Stark shift of oxazole-2-carbaldehyde at 40 kV/cm

Treat oxazole-2-carbaldehyde (SMILES O=Cc1ncco1), with the dihedral O–C–C–O near 0°, as a rigid rotor with principal axes a, b and c, ignoring nuclear spin and any torsion or inversion (whose tunnelling can average away a component of a real dipole). Its calculated dipole (B3LYP/def2-SVPD) is 3.44 D along the a axis and 0.05 D along the b axis. With no angular momentum about the field, a state is a function of the field's direction n = (x, y, z) in the frame (a, b, c). In GHz, with its rounded rotational constants, a coupling of 0.5034 per D·kV/cm and L = −i n×∇ on the unit sphere,

H = 8.44 L_x² + 2.16 L_y² + 1.72 L_z² − 69.3x − y.

Bound its lowest eigenvalue E, and how well 40 kV/cm orients the dipole. All claims are about this model, not about experiment.

Bounds, including derived ones and any figure marked "at least", are rounded outwards (lower ones down, upper ones up), and the field term's minimum is rounded down. Gaps and percentages come from the printed bounds.

The field term alone gives E ≥ −69.3073. To use the kinetic energy, take Barta's bound E ≥ min Hψ/ψ with ψ = exp(k·n). The linear part of this local energy is (3.88k_x − 69.3)x + (10.16k_y − 1)y, when k_z = 0, and the rest is −8.44(n×k)_x² − 2.16(n×k)_y² − 1.72(n×k)_z². Cancelling the linear part, with k ≈ (17.9, 0.0984, 0), proves E ≥ −690, worse than before. The better choice k = (3.8, 0.04, 0) has

Hψ/ψ ≈ −54.556x − 0.594y − 0.003x² + 0.523xy − 24.837y² − 31.204z².

Add 31.21(x² + y² + z² − 1), which is zero, and complete the squares:

31.21(x + 0.008378y − 0.8741)² + 6.371(y − 0.01072)² + 0.006096z² − 55.054.

Done in exact fractions, this gives E ≥ −55.06.

From above, k = (4.2, 0.04, 0) has |⟨n⟩| = coth 2|k| − 1/(2|k|) = 0.8809579, with |k| = 4.200190, and energy (0.8809579/4.200190)(1.94·4.2² + 5.08·0.04² − 69.3·4.2 − 0.04). Hence E ≤ −53.876.

For a convergent ladder, keep the spherical harmonics up to J, and within the rest replace the field term by its minimum, about −69.3073. That lowers H and leaves only shell J + 1 coupled; higher shells lie above 1.72(J + 2)(J + 3) − 69.3073. At J = 0 the coupled levels solve E = −69.3²/[3(−65.43 − E)] − 1²/[3(−59.15 − E)], the rest of shell 1 lies at −58.71, and the bound is the least of all these.

J | lower | Ritz (upper) | gap/|E| | time
0 | −85 | 0 | 158% | 5 ms
1 | −79 | −38 | 76% | 6 ms
2 | −69 | −49 | 37% | 6 ms
3 | −58.4 | −52.8 | 10% | 6 ms
4 | −54.25 | −53.74 | 0.95% | 8 ms
5 | −53.921 | −53.886 | 0.065% | 10 ms
6 | −53.9029 | −53.9011 | 0.0033% | 9 ms
7 | −53.902133 | −53.902066 | 0.00012% | 10 ms
8 | −53.902110 | −53.902107 | 5.6×10⁻⁶% | 20 ms

So the exponentials miss E by 2.1% from below and 0.048% from above, and the ladder passes them at J = 4 and J = 5. Second-order perturbation theory, −(69.3²/3.88 + 1²/10.16)/3 = −413, is too low by at least 350. Harmonic libration about the field, with quanta 15.44 and 17.31, gives half their sum less 69.3073, or −52.93, too high by at least 0.97. Taken alone, the dipole along a gives [−53.898, −53.897] and the dipole along b gives [−0.032740, −0.032739]; their sum is too low by at least 0.027.

E is concave in the field, and its slope against the relative field is −√(69.3² + 1²)⟨cos⟩, for the angle between dipole and field. At 39.6 and 40.4 kV/cm it is at least −53.29125 and −54.51339, against at most −53.9021 midway. So (−53.29125 + 53.9021)/0.01 ≤ √(69.3² + 1²)⟨cos⟩ ≤ (−53.9021 + 54.51339)/0.01, and for oxazole-2-carbaldehyde ⟨cos⟩ lies in [0.88136, 0.88201]. The last Ritz state has ⟨n⟩ = (0.882, 0.009, 0), uncertified, for a dipole along (1, 0.014, 0). The next eigenvalue of this H, 3.88 above E without a field, lies in [−31.85920, −31.85915] by the last row's matrices, which is 22.0429 to 22.0430 above it.

Gaps and ratios use the printed bounds unless stated. Intermediate decimals and uncertified values are each rounded from full precision. The comparisons with E use the table's best bounds, which are tighter than the worked exponentials'.